A particle in a polyiamond of 32 triangles

·· ·· ·· ·· ·· ▲A ·· ·· ·· ··
·· ▼B ▲C ▼D ▲E ▼F ▲G ·· ·· ··
·· ▲H ▼I ▲J ▼K ▲L ▼M ▲N ▼O ▲P
▲Q ▼R ▲S ▼T ▲U ▼V ▲W ▼X ·· ··
▼Y ▲Z ▼a ▲b ▼c ·· ▼d ·· ·· ··
·· ·· ▲e ▼f ·· ·· ·· ·· ·· ··

These equilateral triangles of side 1 are joined along their common edges. Bound the lowest eigenvalue λ₁ of the continuum −∇² with hard walls. Is the uncorrected Crouzeix–Raviart level a lower bound?

Bounds are rounded outwards (lower ones down, upper ones up), and the tabulated levels μ are rounded down. Gaps and percentages come from the printed numbers.

The area is 8√3, so Faber–Krahn gives λ₁ ≥ 1.311. Along the three lattice directions, chord lengths ℓ are at most (5, 5, 4) in J, K and L; (5, 4, 4) in I, T, U and V; (5, 5, 3) in M. Each chord costs at least π²/ℓ², |∇ψ|² is 2/3 of the three squared derivatives' sum, and no triangle, listed or not, has a smaller Σ1/ℓ² than the first, so λ₁ ≥ (2π²/3)(1/25 + 1/25 + 1/16) ≥ 0.9376.

Crouzeix–Raviart functions are linear on each triangle and match only at edge midpoints. Their lowest level μ obeys μu = 16u − 4s, where s sums u over the other edges of an edge's two triangles. By Collatz–Wielandt, the largest s/u for any positive u on the 38 inner edges bounds μ from below:

edge | u | s | s/u ≤
AF | 23 | 50 + 33 = 83 | 3.609
BC | 23 | 33 + 50 = 83 | 3.609
CD | 33 | 23 + 50 + 45 = 118 | 3.576
CI | 50 | 23 + 33 + 46 + 79 = 181 | 3.620
DE | 45 | 33 + 50 + 78 = 161 | 3.578
EF | 50 | 23 + 45 + 78 + 33 = 179 | 3.580
EK | 78 | 45 + 50 + 95 + 92 = 282 | 3.616
FG | 33 | 23 + 50 + 43 = 116 | 3.516
GM | 43 | 33 + 74 + 47 = 154 | 3.582
HI | 46 | 50 + 37 + 79 = 166 | 3.609
HR | 37 | 46 + 30 + 58 = 134 | 3.622
IJ | 79 | 50 + 46 + 95 + 95 = 286 | 3.621
JK | 95 | 78 + 79 + 95 + 92 = 344 | 3.622
JT | 95 | 79 + 95 + 83 + 87 = 344 | 3.622
KL | 92 | 78 + 95 + 74 + 86 = 333 | 3.620
LM | 74 | 43 + 92 + 86 + 47 = 268 | 3.622
LV | 86 | 92 + 74 + 81 + 63 = 310 | 3.605
MN | 47 | 43 + 74 + 23 + 29 = 169 | 3.596
NO | 23 | 47 + 29 + 7 = 83 | 3.609
NX | 29 | 47 + 23 + 33 = 103 | 3.552
OP | 7 | 23 | 3.286
QR | 30 | 37 + 12 + 58 = 107 | 3.567
QY | 12 | 30 + 12 = 42 | 3.500
RS | 58 | 37 + 30 + 83 + 59 = 209 | 3.604
ST | 83 | 95 + 58 + 59 + 87 = 299 | 3.603
Sa | 59 | 58 + 83 + 31 + 41 = 213 | 3.611
TU | 87 | 95 + 83 + 81 + 56 = 315 | 3.621
UV | 81 | 86 + 87 + 56 + 63 = 292 | 3.605
Uc | 56 | 87 + 81 + 34 = 202 | 3.608
VW | 63 | 86 + 81 + 33 + 27 = 227 | 3.604
WX | 33 | 29 + 63 + 27 = 119 | 3.607
Wd | 27 | 63 + 33 = 96 | 3.556
YZ | 12 | 12 + 31 = 43 | 3.584
Za | 31 | 59 + 12 + 41 = 112 | 3.613
ab | 41 | 59 + 31 + 34 + 23 = 147 | 3.586
bc | 34 | 56 + 41 + 23 = 120 | 3.530
bf | 23 | 41 + 34 + 7 = 82 | 3.566
ef | 7 | 23 | 3.286

So μ ≥ 16 − 4×134/37 = 56/37, from HR and LM. Liu's bound 1/λ₁ ≤ 1/μ + (0.1893h)² allows for what such functions miss on triangles of side h. With h = 1 it gives λ₁ ≥ 1.435. From above, take a continuous piecewise linear ψ with these values on the lattice with h = 1/2, where dots lie on the wall:

                         ·
                       ·   ·
     ·   ·   ·   ·   ·   3   ·
       ·   3   6   8   8   6   ·
         ·   9  14  15  12   7   ·   ·   ·
       ·   9  16  19  17  13   7   2   0   ·
     ·   8  15  19  19  15  10   4   ·   ·   ·
   ·   6  12  16  17  13   8   5   ·
 ·   3   8  12  12   9   ·   2   ·
   ·   3   6   7   6   ·   ·   ·
     ·   ·   ·   3   ·       ·
           ·   0   ·
         ·   ·   ·

With Σψ² = 5042 and Σψψ′ = 13399 over neighbouring pairs, λ₁ ≤ 32(15126 − 13399)/(15126 + 13399) ≤ 1.938. On finer meshes, the same two methods give:

h | edges | μ | lower | upper | gap/upper | time
1/2 | 172 | 1.708 | 1.682 | 1.925 | 13% | 10 ms
1/4 | 728 | 1.7622 | 1.7552 | 1.8398 | 4.6% | 30 ms
1/8 | 2992 | 1.7828 | 1.7810 | 1.8121 | 1.7% | 70 ms
1/16 | 12128 | 1.7909 | 1.7904 | 1.8024 | 0.67% | 0.7 s (also bounding λ₂ to λ₅)

Given λ₂ ≥ 3.58 from the last mesh, Lehmann–Goerisch with 2737 quartic functions narrows this to 1.796331 ≤ λ₁ ≤ 1.796382.

At h = 1, μ ≈ 1.570. With λ₁ ≈ 1.7964, and from h = 1 to 1/16, μ/λ₁ − 1 is −13%, −4.9%, −1.9%, −0.76% and −0.31%. So μ isn't seen to exceed λ₁ on these meshes, though only Liu's term guarantees a bound. That term accounts for 23% of the slack at h = 1/2 and 8.3% at 1/16.